BHe⁶⁺ at a bond length of 0.4: a lower bound from the local energy of a combination of Slater functions

An electron moves around these fixed nuclei, with positions (x, y, z) in bohr:
  1: charge 5 at (0, 0, −0.024)
  2: charge 2 at (0, 0, 0.376)
E is the ground-state energy. In atomic units, without the constant repulsion between the nuclei, H = −∇²/2 + V, where V is the sum over the nuclei of −(charge)/(distance from the nucleus). Write Δ for ∇².
A variational calculation with many Gaussians gives E ≈ −17.559 (computed). The task is to prove a lower bound without a basis set.

Terms that are alike share a coefficient, and are written as sums:
  Σ is over all the nuclei
  Σ_A is over nucleus 1
  Σ_B is over nucleus 2
  Σ_K is over the pair (1, 2), 0.40 apart
Inside a sum, a is the electron's distance from the first nucleus and b from the second. So |∇a| = 1 and Δa = 2/a, and c = ∇a·∇b is the cosine of the angle between the directions to the two nuclei. Also r² = x² + y² + z².

For a positive function P, which may have cusps but no kink across a surface, the local energy of φ = P is
  W = Hφ/φ = V − ΔP/(2P).
For any state ψ, integration by parts gives ⟨ψ|H − W|ψ⟩ = ∫|∇ψ − ψ∇φ/φ|²/2 ≥ 0, so E ≥ inf W (Barta's inequality). If P is a linear combination of fixed functions, W ≥ a given bound is one linear constraint on the coefficients for each point, so the best bound comes from linear programs, and needs no integrals. Only a few constraints are active. Adding a multiple of f to P changes W at the rate ((V − W)f − Δf/2)/P. The sum of these rates, weighted by the active constraints' Lagrange multipliers, is the rate at which the best bound starts to change, so it gives the coefficient's sign. The exception is an f that outgrows P far away, as a negative coefficient would then make P negative. Limits are for ε → 0⁺. Where W diverges, the constraint is that its leading coefficient is not negative, and the rates are those of that coefficient. The rates use the printed coefficients. Multipliers and optimized values are only computed. The multipliers add up to 1, apart from those where W diverges, and negligible ones are left out. “Proved” means that P > 0 and W ≥ the bound were verified for all configurations by interval arithmetic on boxes, with 1/r as a coordinate far away, and with each pole bounded through its coefficient. Proved bounds are rounded down, and the gaps and their percentages come from the bounds and E as printed.

Far away, W tends to −k²/2 if P falls off as exp(−kr), so the bound can only approach E if k ≤ √(−2E) ≈ 5.93. Start with equal orbitals on all the nuclei, P = Σ(exp(−5.5a)). At a nucleus, W has a pole with coefficient 5.5/P minus the charge. For one nucleus of each kind:
  nucleus 1: P ≈ 1.111, coefficient −0.050
  nucleus 2: P ≈ 1.111, coefficient 2.950
A negative pole leaves W unbounded below, so this gives no bound.

Each new term comes from a scan of simple ones, with exponents and constants sized from the variational calculation. Every candidate in turn is added, with all the coefficients roughly optimized, and is set aside if that fails or makes them very large. One of the rest is picked by how close its bound comes to the computed E, with a penalty for a long formula. The other candidates shown are sampled afterwards, favouring those that gain, but leaving out any that beat it or nearly tie. Pairs of the candidates shown are tried too, though some may be skipped. A pair is kept only if it looks clearly better than those tried that include the term picked and have no tiny coefficient. The search also tries dropping a term that it added earlier. These tries are reported only when they are adopted.

Round 1. About 60 candidates are tried for a term βf, including these:
  f = Σ_K(exp(−7.5a − 7.5b)), Δf = Σ_K((−15/a − 15/b + 112.5(1 + c)) exp(−7.5a − 7.5b)).
  f = Σ_K((b − a) exp(−5.5b)), Δf = Σ_K((−2/a + 2/b − 22 + 11a/b − 30.25a + 30.25b + 11c) exp(−5.5b)).
  f = Σ_B(exp(−10a)), Δf = Σ_B((100 − 20/a) exp(−10a)).
  f = Σ_K(exp(−5.5a)/(1 + b)), Δf = Σ_K((−11/(a(1 + b)) + 30.25/(1 + b) − 2/(b(1 + b)²) + 11c/(1 + b)² + 2/(1 + b)³) exp(−5.5a)).
  f = Σ_B(a² exp(−5.5a)), Δf = Σ_B((6 − 33a + 30.25a²) exp(−5.5a)). It outgrows P far away, so β ≥ 0.
  f = Σ_K(exp(−1.1a − 4.4b)), Δf = Σ_K((−2.2/a − 8.8/b + 1.21(17 + 8c)) exp(−1.1a − 4.4b)).
With all the coefficients optimized again:
  f | best β | bound
  Σ_K(exp(−7.5a − 7.5b)) | 1.6 | −22.4
  Σ_K((b − a) exp(−5.5b)) | −0.49 | −27.7
  Σ_B(exp(−10a)) | no bound
  Σ_K(exp(−5.5a)/(1 + b)) | 4.3 | −19.3
  Σ_B(a² exp(−5.5a)) | no bound
  Σ_K(exp(−1.1a − 4.4b)) | −0.21 | −25.6
Keep Σ_K(exp(−5.5a)/(1 + b)), so that P = Σ(exp(−5.5a)) + β Σ_K(exp(−5.5a)/(1 + b)).
With β = 4, E ≥ −19.33 is proved, which leaves a gap of 1.8 to the computed E.
At the optimum, the active constraint is:
  (1) (0.3, 0, 0.17), 0.36 from nuclei 1 and 2: multiplier 1

Round 2. About 55 candidates are tried for a term γf, including these:
  f = z exp(−5.5√(0.2 + r²))/(0.2 + r²), Δf = (−27.5z/((0.2 + r²)√(0.2 + r²)) − 10z/(0.2 + r²)² + 30.25r²z/(0.2 + r²)² + 27.5r²z/((0.2 + r²)²√(0.2 + r²)) + 8r²z/(0.2 + r²)³) exp(−5.5√(0.2 + r²)).
  f = Σ_K((a + b) exp(−2.75a − 2.75b)), Δf = Σ_K((2/a − 5.5(a + b)/a + 2/b − 5.5(a + b)/b − 11(1 + c) + 15.125(1 + c)(a + b)) exp(−2.75a − 2.75b)). It outgrows P far away, so γ ≥ 0.
  f = Σ_K(ab exp(−5a − 5b)), Δf = Σ_K((2a/b + 2b/a − 10a(2 + c) − 10b(2 + c) + 2c + 50ab(1 + c)) exp(−5a − 5b)).
  f = z² exp(−5.5√(0.05 + r²))/(0.05 + r²), Δf = (2/(0.05 + r²) − 38.5z²/((0.05 + r²)√(0.05 + r²)) − 14z²/(0.05 + r²)² + 30.25r²z²/(0.05 + r²)² + 27.5r²z²/((0.05 + r²)²√(0.05 + r²)) + 8r²z²/(0.05 + r²)³) exp(−5.5√(0.05 + r²)).
  f = Σ_K(a exp(−5.5b)), Δf = Σ_K((2/a − 11a/b + 30.25a − 11c) exp(−5.5b)). It outgrows P far away, so γ ≥ 0.
  f = Σ_K(exp(−7.5a − 7.5b)).
With all the coefficients optimized again:
  f | rate at (1) | best γ | bound
  z exp(−5.5√(0.2 + r²))/(0.2 + r²) | 0.71 | 0.34 | −19.10
  Σ_K((a + b) exp(−2.75a − 2.75b)) | 1.1 | 1.2 | −18.61
  Σ_K(ab exp(−5a − 5b)) | 0.067 | 15 | −18.56
  z² exp(−5.5√(0.05 + r²))/(0.05 + r²) | 0.069 | no gain (meaning under about 1% of what is left to gain)
  Σ_K(a exp(−5.5b)) | −0.15 | no gain
  Σ_K(exp(−7.5a − 7.5b)) | −0.24 | −1.1 | −19.10
Keep Σ_K(ab exp(−5a − 5b)), so that P = Σ(exp(−5.5a)) + β Σ_K(exp(−5.5a)/(1 + b)) + γ Σ_K(ab exp(−5a − 5b)).
With γ = 15 and β = 2.6, E ≥ −18.57 is proved, which leaves a gap of 1.0.
At the optimum, the active constraints are:
  (1) (0.57, 0, 0.01), 0.57 from nucleus 1: multiplier 0.82
  (2) (0.14, 0, 0.08), 0.17 from nucleus 1: multiplier 0.18

Round 3. About 55 candidates are tried for a term δf, including these:
  f = Σ_K(b² exp(−5.5a)), Δf = Σ_K((6 − 11b²/a + 30.25b² − 22bc) exp(−5.5a)). It outgrows P far away, so δ ≥ 0.
  f = Σ_B(a exp(−10a)), Δf = Σ_B((2/a − 40 + 100a) exp(−10a)).
  f = Σ_A(a exp(−5.5a)), Δf = Σ_A((2/a − 22 + 30.25a) exp(−5.5a)). It outgrows P far away, so δ ≥ 0.
  f = Σ_B(exp(−5.5a)/(1 + a)), Δf = Σ_B((−11/(a(1 + a)) + 30.25/(1 + a) − 2/(a(1 + a)²) + 11/(1 + a)² + 2/(1 + a)³) exp(−5.5a)).
  f = Σ_A(exp(−15a)), Δf = Σ_A((225 − 30/a) exp(−15a)).
  f = Σ_A(exp(−10a)), Δf = Σ_A((100 − 20/a) exp(−10a)).
With all the coefficients optimized again:
  f | rates at (1), (2) | weighted sum | best δ | bound
  Σ_K(b² exp(−5.5a)) | 1.1, −1.0 | 0.72 | 2.0 | −18.21
  Σ_B(a exp(−10a)) | −0.084, −0.13 | −0.092 | −2.3 | −18.40
  Σ_A(a exp(−5.5a)) | 1.3, −0.057 | 1.1 | 0.57 | −18.33
  Σ_B(exp(−5.5a)/(1 + a)) | −0.29, −1.5 | −0.51 | −0.56 | −18.19
  Σ_A(exp(−15a)) | −0.10, −2.3 | −0.50 | no gain
  Σ_A(exp(−10a)) | −0.58, −1.1 | −0.67 | −0.033 | −18.54
Keep Σ_B(exp(−5.5a)/(1 + a)), so that P = Σ(exp(−5.5a)) + β Σ_K(exp(−5.5a)/(1 + b)) + γ Σ_K(ab exp(−5a − 5b)) + δ Σ_B(exp(−5.5a)/(1 + a)).
With δ = −0.56, γ = 10 and β = 1.75, E ≥ −18.21 is proved, which leaves a gap of 0.65.
At the optimum, the active constraints are:
  (1) (0.54, 0, −0.03), 0.54 from nucleus 1: multiplier 0.69
  (2) (0.13, 0, 0.12), 0.19 from nucleus 1: multiplier 0.31
  (3) (ε, 0, 0.376), on nucleus 2: the coefficient of 1/ε in W, multiplier 0.16

Round 4. So far k = 5.5. Try other values in P = Σ(exp(−ka)) + β Σ_K(exp(−ka)/(1 + b)) + γ Σ_K(ab exp(−5a − 5b)) + δ Σ_B(exp(−ka)/(1 + a)), optimizing the coefficients for each:
  k = 4.2: set aside (meaning that the optimization failed, or made a coefficient far larger)
  k = 4.7: set aside
  k = 5.1: set aside
  k = 5.5: −18.19
  k = 5.9: −19.36
So k stays at 5.5.

Round 5. About 55 candidates are tried for a term ηf, including these:
  f = z exp(−10√(0.05 + r²)), Δf = (100r²z/(0.05 + r²) + 10r²z/((0.05 + r²)√(0.05 + r²)) − 50z/√(0.05 + r²)) exp(−10√(0.05 + r²)).
  f = Σ_K((a + b)² exp(−2.75a − 2.75b)), Δf = Σ_K((4(a + b)/a − 5.5(a + b)²/a + 4(a + b)/b − 5.5(a + b)²/b + 4(1 + c) − 22(1 + c)(a + b) + 15.125(1 + c)(a + b)²) exp(−2.75a − 2.75b)). It outgrows P far away, so η ≥ 0.
  f = Σ_K(exp(−5.5a)/(0.3 + b)), Δf = Σ_K((−11/(a(0.3 + b)) + 30.25/(0.3 + b) − 2/(b(0.3 + b)²) + 11c/(0.3 + b)² + 2/(0.3 + b)³) exp(−5.5a)).
  f = exp(−5.5√(0.2 + r²)), Δf = (30.25r²/(0.2 + r²) + 5.5r²/((0.2 + r²)√(0.2 + r²)) − 16.5/√(0.2 + r²)) exp(−5.5√(0.2 + r²)).
  f = Σ_K(exp(−2.75a − 5.5b)), Δf = Σ_K((−5.5/a − 11/b + 7.5625(5 + 4c)) exp(−2.75a − 5.5b)).
With all the coefficients optimized again:
  f | rates at (1), (2), (3) | weighted sum | best η | bound
  z exp(−10√(0.05 + r²)) | 0.00086, 0.33, −0.013 | 0.10 | 0.75 | −18.12
  Σ_K((a + b)² exp(−2.75a − 2.75b)) | 4.0, −1.4, −0.31 | 2.3 | 0.15 | −18.04
  Σ_K(exp(−5.5a)/(0.3 + b)) | −1.2, 3.0, 0.65 | 0.21 | no gain
  exp(−5.5√(0.2 + r²)) | 1.0, −0.016, −0.11 | 0.67 | 0.45 | −17.97
  Σ_K(exp(−2.75a − 5.5b)) | −0.51, 0.65, 1.6 | 0.11 | no gain
Keep exp(−5.5√(0.2 + r²)), so that P = Σ(exp(−5.5a)) + β Σ_K(exp(−5.5a)/(1 + b)) + γ Σ_K(ab exp(−5a − 5b)) + δ Σ_B(exp(−5.5a)/(1 + a)) + η exp(−5.5√(0.2 + r²)).
With η = 0.45, δ = −0.52, γ = 11.5 and β = 2.3, E ≥ −17.98 is proved, which leaves a gap of 0.42.

In all, P = Σ(exp(−5.5a)) + 2.3 Σ_K(exp(−5.5a)/(1 + b)) + 11.5 Σ_K(ab exp(−5a − 5b)) − 0.52 Σ_B(exp(−5.5a)/(1 + a)) + 0.45 exp(−5.5√(0.2 + r²))
gives E ≥ −17.98. The gap is 2.4% of the binding energy, −E.